Bottom of the lowest band, from local energies, in a one-dimensional lattice without a centre of inversion

A particle in the infinite continuum has H = −∇² + V, where

V = −2.5 C₁ − 1.5 C₂ + 1.5 C₃ − 1.5 C₄
C₁ = cos x
C₂ = sin x
C₃ = cos 2x
C₄ = sin 2x

Here x is the position times the lattice's wave number b, and energies are in units of ħ²b²/2m. Bound the least energy E₀, which is measured from V's mean.

Bounds are rounded outwards (lower ones down, upper ones up). Percentages come from the printed numbers.

Term by term V ≥ −(2.5×1 + 1.5×1 + 1.5×1 + 1.5×1) = −7, and subdividing the cell proves V ≥ v = −4.61. To improve on E₀ ≥ −4.61, write H = (∇ + ∇S)†·(∇ + ∇S) + ε, with S real and periodic. Here ε = V + ∇²S − |∇S|² is the local energy of exp(−S). The first term is nonnegative and annihilates exp(−S), so min ε ≤ E₀ ≤ max ε (Barta).

Build S from C₁, C₂, C₃ and C₄. Each symmetrized wave C below has −∇²C = tC, so its coefficient in ∇Cᵢ·∇Cⱼ is that in CᵢCⱼ times (tᵢ + tⱼ − t)/2.

wave | t | size at most
C₁ | 1 | 1
C₂ | 1 | 1
C₃ | 4 | 1
C₄ | 4 | 1
C₅ = cos 3x | 9 | 1
C₆ = sin 3x | 9 | 1
C₇ = cos 4x | 16 | 1
C₈ = sin 4x | 16 | 1

C₁² = 1/2 + (1/2) C₃, so |∇C₁|² = 1/2 − (1/2) C₃
C₁C₂ = (1/2) C₄, so ∇C₁·∇C₂ = −(1/2) C₄
C₁C₃ = (1/2) C₁ + (1/2) C₅, so ∇C₁·∇C₃ = C₁ − C₅
C₁C₄ = (1/2) C₂ + (1/2) C₆, so ∇C₁·∇C₄ = C₂ − C₆
C₂² = 1/2 − (1/2) C₃, so |∇C₂|² = 1/2 + (1/2) C₃
C₂C₃ = −(1/2) C₂ + (1/2) C₆, so ∇C₂·∇C₃ = −C₂ − C₆
C₂C₄ = (1/2) C₁ − (1/2) C₅, so ∇C₂·∇C₄ = C₁ + C₅
C₃² = 1/2 + (1/2) C₇, so |∇C₃|² = 2 − 2 C₇
C₃C₄ = (1/2) C₈, so ∇C₃·∇C₄ = −2 C₈
C₄² = 1/2 − (1/2) C₇, so |∇C₄|² = 2 + 2 C₇

For S = s₁C₁ + s₂C₂ + s₃C₃ + s₄C₄, ε has mean −0.5 s₁² − 0.5 s₂² − 2 s₃² − 2 s₄², and its terms include C₁ times −2.5 − s₁ − 2 s₁s₃ − 2 s₂s₄, C₂ times −1.5 − s₂ − 2 s₁s₄ + 2 s₂s₃, C₃ times 1.5 − 4 s₃ + 0.5 s₁² − 0.5 s₂² and C₄ times −1.5 − 4 s₄ + s₁s₂.

The coefficients −2.5, −1.5, 0.375 and −0.375 would make ∇²S cancel V. Tuned for a term-by-term estimate, S = −0.99 C₁ − 1.7 C₂ + 0.1 C₃ + 0.06 C₄ gives
ε = −1.96225 − 1.108 C₁ − 0.0212 C₂ + 0.14505 C₃ − 0.057 C₄ + 0.006 C₅ − 0.4588 C₆ + 0.0128 C₇ + 0.024 C₈.
The waves add up to at most 1.833 in size, so E₀ ≥ −3.80.

Tuned for the true minimum, S = −1.1 C₁ − 1.5 C₂ + 0.06 C₃ − 0.02 C₄ gives
ε = −1.738 − 1.328 C₁ − 0.224 C₂ + 0.74 C₃ + 0.23 C₄ − 0.192 C₅ − 0.136 C₆ + 0.0064 C₇ − 0.0048 C₈.
Subdivision proves −2.605 ≤ ε ≤ 0.7 everywhere.

Since min ε is concave in S, it can be maximized numerically, and then proved by subdivision. The listed waves join S in order of their terms' sizes in the last ε above. The shortfall is measured from the upper end of −2.535472 ≤ E₀ ≤ −2.535471, which Ritz's method and a Schur complement give in 55 fully symmetric functions (the ground state is positive, so it has that symmetry).

waves in S | rounded coefficients of C₁, C₂, C₃, C₄ | E₀ ≥ | relative shortfall | time
C₁, C₂, C₃ and C₄ | −1.1, −1.5, 0.07, −0.02 | −2.5785 | 1.7% | 22 ms
+ C₅, C₆ | −1.2, −1.5, 0.12, 0.005 | −2.5441 | 0.34% | 25 ms
+ C₇, C₈ | −1.3, −1.6, 0.15, 0.04 | −2.5377 | 0.088% | 30 ms
+ 8 more from the previous row's ε | −1.4, −1.6, 0.18, 0.11 | −2.53559 | 0.0047% | 51 ms

Add one wave to C₁, C₂, C₃ and C₄ and optimize again. C₅ with a rounded coefficient of −0.013 gives E₀ ≥ −2.5535 (removing 58% of the shortfall), C₆ with −0.012 gives −2.5732 (12%), C₇ with −0.0020 gives −2.5702 (19%) and C₈ with −0.0037 gives −2.5539 (57%).

Second-order perturbation theory gives −2.5²×(1/2)/1 − 1.5²×(1/2)/1 − 1.5²×(1/2)/4 − 1.5²×(1/2)/4 ≈ −4.813, which is provably too low, by about 90% of |E₀|.